A four-state model of the dipole moment μ_z of H₃CAl, bounded by hand

H₃CAl has C–Al in that order along the threefold axis z, and one H in the yz plane. It has C–H = 1.11 Å, C–Al = 2.00 Å and ∠HCAl = 112°. Take the Coulomb Hamiltonian Ĥ of 10 electrons (12 more are frozen) in 8 orbitals: 5a₁² 2e⁴ 6a₁² 7a₁² of Hartree–Fock (RHF) in cc-pVDZ, and the lowest 3 of the 6 virtual combinations closest to the STO-3G space. A is the dipole moment μ_z, Σqz over all charges q, about the centre of nuclear charge (in D).

Keep only the RHF determinant Φ and the normalized parts 7a₁² → 3e² of ĤΦ, 7a₁ → 8a₁ of AΦ and 6a₁ 7a₁ → 3e² of ĤΦ. In that order, rounding defines a finite model. With rows separated by semicolons, the energy above Φ's, in 0.01 Eh, is
H = [0, 6, 0, 7; 6, 50, 2, −3; 0, 2, 56, 3; 7, −3, 3, 76],
and A = −0.916 + 0.1B, with
B = [0, 0, 48, 0; 0, 22, 0, 60; 48, 0, 42, 0; 0, 60, 0, −46].
Enclose ⟨B⟩ in the lowest eigenvector ψ of H, whose eigenvalue is E₀. Bounds are rounded outwards.

The bounds on s² and 2sΔ, and the second proof's energy U, are rounded up before they are used. Widths and the percentage come from the printed numbers.

Without its first row and column, H has Gershgorin discs that start at 50 − 2 − 3 = 45, 56 − 2 − 3 = 51 and 76 − 3 − 3 = 70. By interlacing, its second eigenvalue is at least β = 45. The discs of B give −106 ≤ B ≤ 90. A trial vector with mean energy U and variance σ² is within an angle of ψ whose sine s obeys s² ≤ σ²/(σ² + (β − U)²). If B has mean b and variance Δ² in it, splitting ψ along and across it gives b − 2sΔ − s²(b + 106) ≤ ⟨B⟩ ≤ b + 2sΔ + s²(90 − b).

Φ itself has U = b = 0, σ² = 6² + 7² = 85 and Δ² = 48² = 2304. So s² ≤ 85/(85 + 45²) ≈ 0.0403, 2sΔ ≤ 19.3, and ⟨B⟩ lies in [−24, 23].

First-order perturbation theory gives (1, −6/50, 0/56, −7/76), and 20 times that rounds to v = (20, −2, 0, −2). Then v·v = 408, Hv = (−26, 26, −10, −6) and Bv = (0, −164, 960, −28), so U = −560/408 ≈ −1.37255, σ² = 1488/408 − U² ≈ 1.7632, b = 384/408 ≈ 0.941 and Δ² = 949280/408 − b² ≈ 2326. So s² ≤ 1.7632/(1.7632 + 46.373²) ≈ 0.000820, 2sΔ ≤ 2.77, and ⟨B⟩ lies in [−2.0, 3.8].

Correcting each entry but the first by its residual over H_ii − U gives (20, −2 − 23.3/51.4, 10/57.4, −2 + 8.7/77.4), and 5 times that rounds to v = (100, −12, 1, −9). Then v·v = 10226, Hv = (−135, 29, 5, 55) and Bv = (48, −804, 4842, −306), so U = −14338/10226 ≈ −1.402112, σ² = 22116/10226 − U² ≈ 0.19680, b = 22044/10226 ≈ 2.156 and Δ² = 24187320/10226 − b² ≈ 2361. So s² ≤ 0.19680/(0.19680 + 46.402²) ≈ 9.14×10⁻⁵, 2sΔ ≤ 0.930, and ⟨B⟩ lies in [1.2, 3.1].

A second proof needs no gap. If H + λB − L is positive, its mean in ψ gives λ⟨B⟩ ≥ L − E₀ ≥ L − U, with U = −1.4021 from the last v. Each L is just under the lowest eigenvalue of H + λB, found numerically, at the best of 12 round λ of each sign. For λ = 0.01 and L = −1.3874 that matrix is [1.3874, 6, 0.48, 7; 6, 51.6074, 2, −2.4; 0.48, 2, 57.8074, 3; 7, −2.4, 3, 76.9274]. Eliminating from the last row up, exactly but shown rounded, leaves [0.75044, 6.21839, 0.20702; 6.21839, 51.53252, 2.09359; 0.20702, 2.09359, 57.69041], then [0.74969, 6.21088; 6.21088, 51.45655], and finally 0.74969 − 6.21088²/51.45655 ≈ 3×10⁻⁵. All pivots are positive, so ⟨B⟩ ≥ (−1.3874 + 1.4021)/0.01 = 1.47.

For λ = −0.01 and L = −1.4307 that matrix is [1.4307, 6, −0.48, 7; 6, 51.2107, 2, −3.6; −0.48, 2, 57.0107, 3; 7, −3.6, 3, 77.8907]. Eliminating from the last row up, exactly but shown rounded, leaves [0.80161, 6.32353, −0.74961; 6.32353, 51.04431, 2.13866; −0.74961, 2.13866, 56.89515], then [0.79174, 6.35171; 6.35171, 50.96392], and finally 0.79174 − 6.35171²/50.96392 ≈ 0.0001. All pivots are positive, so ⟨B⟩ ≤ (−1.4307 + 1.4021)/(−0.01) = 2.86.

The second proof's interval is 1.4 times narrower than the first proof's best. Together they put ⟨B⟩ in [1.47, 2.86], and this model's ⟨A⟩ in [−0.769, −0.63] D. Diagonalization (uncertified) gives E₀ = −1.4048, a second eigenvalue of 49.7 against β = 45, and ⟨B⟩ = 2.158, of whose size the width is 64%. With all ¹A′ states of these orbitals, ⟨A⟩ would be −0.82; the bounds cover neither the truncation nor the rounding.